O(8) quantum rotors on the checkerboard lattice

Each site of the infinite checkerboard lattice (a square lattice with both diagonals in every second square) has a unit vector n with 8 components, whose squared angular momentum L² has levels l(l + 6). A site has 4 square bonds and 2 diagonal bonds.
H = ½ Σ L_i² − (3/2) Σ_square n_i·n_j − (3/2) Σ_diagonal n_i·n_j.
Bound the ground-state energy per site, e.

Bounds are rounded outwards (lower ones down, upper ones up). Gaps come from the printed bounds.

Write the coupling as −(9/2)n·γn, where the matrix γ has 1/6 on square bonds and 1/6 on diagonal bonds. Then −1 ≤ γ ≤ 1, and dropping L² gives e ≥ −9/2. Next give each bond the share |γ_ij| of its ends' kinetic energy. Its ground state is rotation invariant, and there it is |γ_ij| times the pendulum L² − 9 cos θ, with cos θ = n_i·n_j, which is tridiagonal on the zonal harmonics C_l, since cos θ C_l = ((l + 6)C_(l+1) + l C_(l−1))/(2l + 6). Its off-diagonal entries are negative, so putting any positive numbers in place of the C_l bounds it by the least ratio of a row's value to its C_l. Successive ratios C_l/C_(l−1) = 0.15, 0.108, 0.0808, 0.0737, 1, 1, … give at least −1.351. The shares add up to ½ per site, so e ≥ −0.676.

Completing a square gives L_i² ≥ div F_i − F_i² for any tangent field F_i. For a matrix B = b(γ), let F_i be the part of (Bn)_i tangent to the sphere, and s = n_i·(Bn)_i. Then L_i² ≥ 7(B_ii − s) + s² − (Bn)_i², and s² − 7s ≥ −49/4. What is left of H is a quadratic form in unit vectors, which its extreme eigenvalue bounds, so
e ≥ (7/2) tr b − 49/8 − ½ max(b² + 9γ),
with the trace taken per site and the maximum over −1 ≤ γ ≤ 1. Closed walks, with steps u = 1/6 and v = 1/6, give tr γ² = 4u² + 2v² = 1/6, tr γ³ = 12u²v = 1/18, tr γ⁴ = 36u⁴ + 40u²v² + 6v⁴ = 41/648, tr γ⁵ = 240u⁴v + 100u²v³ = 85/1944 and tr γ⁶ = 400u⁶ + 1140u⁴v² + 264u²v⁴ + 20v⁶ = 19/486, while tr γ = 0.
b = 3.84 − 1.17γ has tr b = 3.84 and b² + 9γ = 14.7456 + 0.0144γ + 1.3689γ² ≤ 16.129, so e ≥ −0.750.
b = 3.7 − 1.25γ − 0.28γ² has tr b ≈ 3.65333 and b² + 9γ = 13.69 − 0.25γ − 0.5095γ² + 0.7γ³ + 0.0784γ⁴ ≤ 13.715, so e ≥ −0.196.
b = 3.66 − 1.23γ − 0.25γ² − 0.09γ³ has tr b ≈ 3.61333 and b² + 9γ = 13.3956 − 0.0036γ − 0.3171γ² − 0.0438γ³ + 0.2839γ⁴ + 0.045γ⁵ + 0.0081γ⁶ ≤ 13.396, so e ≥ −0.177.
The spherical model's b = √(13.27 − 9γ) has tr b ≥ 3.60087 by Gauss quadrature, so e ≥ −0.157.

From above, independent rotors with |ψ|² = exp(κ cos θ) have ⟨cos θ⟩ = m(κ) = I₄(κ)/I₃(κ) and energy (7/8)κm − (9/2)m². No κ that was tried goes below 0. Let h = 9γn. The Jastrow state |ψ|² = exp(½β Σ n·h) has, by parts, the energy ((7/8)β − ½)⟨n·h⟩. Take β = 0.27. Given the neighbours, n·h has the mean |h|m(β|h|). As m(x)/x falls, |h| ≤ 9, and ⟨h²⟩ ≥ 27/2 by Griffiths' inequality, ⟨n·h⟩ ≥ (3/2)m(2.43) ≥ 0.4256, and e ≤ −0.112. Let |ψ|² be the distribution of the directions of Gaussian vectors, each component with covariance R = (9 + 6.7 − 9γ)^(−1/2). Their correlation ρ ≥ 0.05928 and 0.05885 across bonds gives ⟨n_i·n_j⟩ = (1225π/4096)ρ ₂F₁(½, ½; 5; ρ²) ≥ 0.05570 and 0.05530. The kinetic energy is ⅛ of the Fisher information under rotations, which forgetting the lengths can't raise. So it is at most 7(R_ii (R⁻¹)_ii − 1) ≤ 0.1318, and e ≤ 0.1318 − 3 × 0.05570 − 3/2 × 0.05530 ≤ −0.118.

The table collects the lower bounds, by the degree of b. Gaps to −0.118 are relative to the best trial state's |e|, 0.118.
method | e ≥ | gap | seconds
single bonds | −0.676 | 473% | –
degree 1 | −0.750 | 536% | 0.002
degree 2 | −0.196 | 66% | 0.003
degree 3 | −0.177 | 50% | 0.01
degree 5 | −0.158 | 34% | 0.005
degree 8 | −0.157 | 33% | 0.01
square root | −0.157 | 33% | 0.1
So −0.157 ≤ e ≤ −0.118. Second-order perturbation theory gives −(2 × 9/4 + 9/4)/56 ≈ −0.121, which isn't excluded. Spin waves give −9/2 + 7/2 × 2.905 ≈ 5.67, above a trial state.

With N components, the coupling scaled as N(N − 1), and the better lower bound's gap relative to the size of the upper bound:
N | factor | e ≥ (bonds) | e ≥ (square root) | e ≤ | state | gap
2 | 1/28 | −0.0250 | −0.0111 | −0.0041 | Jastrow | 171%
3 | 3/28 | −0.0739 | −0.0232 | −0.0122 | Jastrow | 90%
5 | 5/14 | −0.2429 | −0.0622 | −0.0403 | Jastrow | 54%
9 | 9/7 | −0.868 | −0.199 | −0.154 | Gaussian | 29%
16 | 30/7 | −2.874 | −0.622 | −0.541 | Gaussian | 15%
32 | 124/7 | −11.886 | −2.478 | −2.312 | Gaussian | 7.2%